BN¹¹⁺ at a bond length of 0.3, 3pπ state: a lower bound for an excited state, by cutting at its nodes

An electron moves around two fixed nuclei on the z axis: A, of charge 7, at z = −0.15, and B, of charge 5, at z = 0.15. Its distances are a from A and b from B. In atomic units, without the constant Coulomb energy between A and B,
  H = −∇²/2 + V, with V = −7/a − 5/b.
Use the prolate spheroidal coordinates λ = 10(a + b)/3 and μ = 10(a − b)/3, and let p = λ² − μ², so that λ ≥ 1, −1 ≤ μ ≤ 1 and V = 40μ/(3p) − 80λ/p. The eigenfunctions with angular momentum 1 about the axis can be taken to be (x + iy) times a function of λ times a function of μ. E is the energy of the one with one node in λ and no nodes in μ, named here by its united-atom limit. Numerically, E ≈ −7.35098 (computed). The task is to prove E ≥ −7.36 without a basis set.

With the factor x + iy taken out, 0.045p(H + 7.36) acts as the sum of
  L = −(λ² − 1)∂²/∂λ² − 4λ∂/∂λ + 0.3312λ² − 3.6λ and
  M = −(1 − μ²)∂²/∂μ² + 4μ∂/∂μ + 0.6μ − 0.3312μ².
Let F be L's eigenvalue with one node, and G be M's with no nodes. If −7.36 is replaced by a higher energy, F + G falls, because p > 0, and it vanishes at E. So the claim is that F + G ≥ 0. Numerically F ≈ 0.09414 and G ≈ −0.08533, so the two lower bounds can afford to lose 0.00881 between them.

To bound an eigenvalue with n nodes, cut the range at any n points. Vanishing there is n conditions, so by the min–max principle the eigenvalue is at least the lowest of the pieces' own lowest eigenvalues, for functions that vanish at the cuts. Nothing is lost if the cuts are at the true nodes. By Barta's inequality, a piece's lowest eigenvalue is at least the infimum of w = Lφ/φ, or Mφ/φ, for any smooth φ that is positive inside it. Take φ to be exp(−S) times a factor that vanishes at the cuts, with separate coefficients in S on each piece. Each round works on one variable, and first tries moving its cuts, if any are free to move. If there are none, or that wins back too little of the loss, it adds a term instead. The terms to try are drawn at random from a short list, with some constants sized from the computed mean of λ on its outermost piece. They are judged by the total over the pieces, since moving the cuts can share out a gain. Optimized values are only computed. The losses come from the printed numbers, as does the final percentage, which is rounded up.

A hydrogen-like 3p orbital with this energy has its radial node at r ≈ 0.521. At that distance from the axis in the midplane, λ = √(1 + 400r²/9), so first cut at λ = 3.6. With only λ in S, some piece has no bound (computed), so include ln(λ) too.
On 1 ≤ λ ≤ 3.6, with φ = (3.6 − λ) exp(−αλ − β ln(λ)),
  w = −β(λ² − 1)/λ² + 4β + (4α − 3.6)λ + 0.3312λ² − 2β(λ² − 1)/(λ(3.6 − λ)) − 2α(λ² − 1)/(3.6 − λ) + 4λ/(3.6 − λ) − (β/λ + α)²(λ² − 1).
The best choice is α ≈ 0.598 and β ≈ −0.016, for which inf w ≈ 0.60.
On λ ≥ 3.6, with φ = (λ − 3.6) exp(−αλ − β ln(λ)),
  w = −β(λ² − 1)/λ² + 4β + (4α − 3.6)λ + 0.3312λ² + 2β(λ² − 1)/(λ(λ − 3.6)) + 2α(λ² − 1)/(λ − 3.6) − 4λ/(λ − 3.6) − (β/λ + α)²(λ² − 1).
The best choice is α ≈ 0.540 and β ≈ 0.224, for which inf w ≈ −0.98.

μ needs no cut.
On −1 ≤ μ ≤ 1, with φ = exp(−αμ),
  w = −α²(1 − μ²) + (0.6 − 4α)μ − 0.3312μ².
The best choice is α ≈ 0.150, for which inf w ≈ −0.331.

Round 1. The bounds lose 1.1 on F and 0.25 on G, so work on F. The lowest piece is λ ≥ 3.6. A piece's level rises as it shrinks, so adjust the cut numerically, towards equal bounds. Rounded, the new cut is at λ = 3.91, and inf w on the pieces is 0.0842 and 0.0833.

Round 2. The bounds lose 0.011 on F and 0.25 on G, so work on G. The best S is about 0.15μ, for which w is −0.27, −0.10, −0.02, −0.07 and −0.22 at μ = −0.9, −0.5, 0, 0.4 and 0.8. Try another term in S:
  term | inf w
  μ⁴ | −0.156
  μ⁶ | −0.194
  ln(2 + μ) | −0.124
Keep ln(2 + μ), so that S = αμ + β ln(2 + μ).

Round 3. The bounds lose 0.011 on F and 0.039 on G, so work on G. The best S is about −0.0019μ + 0.3 ln(2 + μ), for which w is 0.106, −0.116, −0.097, −0.066 and −0.087 at μ = −0.9, −0.5, 0, 0.4 and 0.8. Try another term in S:
  term | inf w
  μ⁴ | −0.11178
  ln(1 + μ²) | −0.10803
  μ² | −0.08636
Keep μ², so that S = αμ + β ln(2 + μ) + γμ².

Round 4. The bounds lose 0.011 on F and 0.0010 on G, so work on F. An attempt to move the cut gains little. The piece whose bound is furthest below its own computed level is 1 ≤ λ ≤ 3.91, where the best S is about 0.5586λ − 0.064 ln(λ), for which w is 0.092, 0.092, 0.085, 0.131 and 0.622 at λ = 1.1, 1.8, 2.5, 3.1 and 3.7. Try another term in S:
  term | inf w on each piece
  1/(1 + λ) | 0.0892, 0.0895
  λ² | 0.0914, 0.0833
  ln(1 + λ) | 0.0950, 0.0908
  ln(10 + λ) | 0.0923, 0.0871
On the unbounded piece, λ² or λ³ would send w to −∞, so neither is ever used there, and the last entry in such a row is just the old bound.
Keep ln(1 + λ), which has the highest total, so that S = αλ + β ln(λ) + γ ln(1 + λ).

The bounds are now about 0.09075 and −0.08636, whose sum is safely positive. So it is enough to prove F ≥ 0.089 and G ≥ −0.089. On each piece, try subsets of the terms, and keep the fewest that leave room for rounding. Round their coefficients one at a time, optimizing the rest again. With these rounded coefficients, each piece's inequality is one for a polynomial on an interval, and is proved by Bernstein subdivision:
  1 ≤ λ ≤ 3.91: φ = (3.91 − λ) exp(−S) with S = 0.579λ − 0.16 ln(1 + λ) gives w ≥ 0.089
  λ ≥ 3.91: φ = (λ − 3.91) exp(−S) with S = 0.5754λ − 0.038 ln(λ) − 0.09 ln(1 + λ) gives w ≥ 0.089
  −1 ≤ μ ≤ 1: φ = exp(−S) with S = 0.163μ − 0.02 ln(2 + μ) − 0.034μ² gives w ≥ −0.089
Hence F + G ≥ 0, and E ≥ −7.36, which is within 0.13% of the computed E.